Delsarte–Yudin bounds for 8 particles on a circle with the attractive–repulsive power law r⁴ − 2r³

N = 8 classical particles lie on the unit circle in ℝ², and r is the chord between two. The energy E sums r⁴ − 2r³ over all 28 pairs, and E₀ is its minimum. Particles may coincide.

Bounds, including those on the energy's second difference in N, are rounded outwards (lower ones down, upper ones up). Gaps and the slack on the trial come from the printed bounds, and shares of the slack are rounded so that they add up.

Write r⁴ − 2r³ as f(t), with t = x·y = 1 − r²/2. For a pair at the angle θ put P_k(t) = cos kθ. By the addition theorem, each structure factor S_k = 1 + (1/4) Σ_pairs P_k(t) is a sum of squares. For h = Σ c_k P_k,
E = 32 c₀ − 4 h(1) + Σ_pairs (f − h) + 4 Σ_(k≥1) c_k S_k,
so E₀ ≥ 32 c₀ − 4 h(1) if h ≤ f and c₁, c₂, … ≥ 0. Numerically f = −0.791 + 0.149 P₁ + 0.836 P₂ − 0.129 P₃ − 0.0353 P₄ − 0.0136 P₅ − 0.00633 P₆ + … The negative P₃ term rules out h = f.

Linear programs find h, and interval arithmetic proves h ≤ f. The dual optimum (uncertified) gives a particle w partners at each contact point t, and its first negative S_k shows the least degree worth trying next.
degree | t (w) with w ≥ 0.01 | f(t) | lower bound | next S_k ≤ −0.002 (k ≤ 30) | seconds
1 | −0.125 (7) | −1.688 | −47.3 | S₂ = −5.8 | 0.02
2 | −0.5 (5.3), 1 (1.7) | −1.392, 0 | −29.703 | – | 0.03

The best of 300 descents puts the particles on 3 sites, to within r = 0.02: 2 sites holding 3 and 1 site holding 2. Pairs of sites lie at t = −0.552 (×2), −0.390 (×1). Its S_k start 0.22, 0.014, 7.8, 0.59, 0.065, 7.2. Its verified energy gives −29.703 ≤ E₀ ≤ −29.502. Random positions average −22.137, so the correlation energy (the amount that the upper bound saves) is 7.365. Relative to the correlation energy, the gap is 242% at degree 1 and 2.7% at 2.

A short certificate is exactly
h = −0.9284 + 0.083 P₁ + 0.845 P₂,
with h ≤ f proved on 18 subintervals. It has h(1) = −0.0004 against f(1) = 0, so E₀ ≥ −29.708. Its slack on the trial is 0.206. From unrounded values, the S_k supply 58.6% of that, including S₁ (35.0%) and S₂ (23.6%). The table shares out the rest, assigning the trial's pairs to the nearest local minimum of f − h.
t | P₁, P₂ | f | h | pairs | share of slack
−0.499 | −0.499, −0.502 | −1.3939 | −1.3940 | 21 | 40.0%
1 | 1, 1 | 0 | −0.0004 | 7 | 1.4%

The same h gives E₀ ≥ −0.4642N² + 0.0002N for every N.
N | lower | trial's sites × occupancy | upper
6 | −16.71000 | 3×2 | −16.70765
7 | −22.745 | 1×3 + 2×2 | −22.502
8 | −29.708 | 2×3 + 1×2 | −29.502
9 | −37.59840 | 3×3 | −37.59223
10 | −46.418 | 1×4 + 2×3 | −46.179
With the best bounds for 8, this puts E₀(9) − 2E₀(8) + E₀(7) between −1.34 and −0.68.

Must particles come close? If all pairs have r ≥ r₀, h ≤ f is only needed there, and degree 30 gives E ≥ −29.696 for r₀ = 0.02, E ≥ −29.661 for r₀ = 0.05 and E ≥ −29.459 for r₀ = 0.1. The last exceeds the upper bound, so every ground state has a pair with r < 0.1.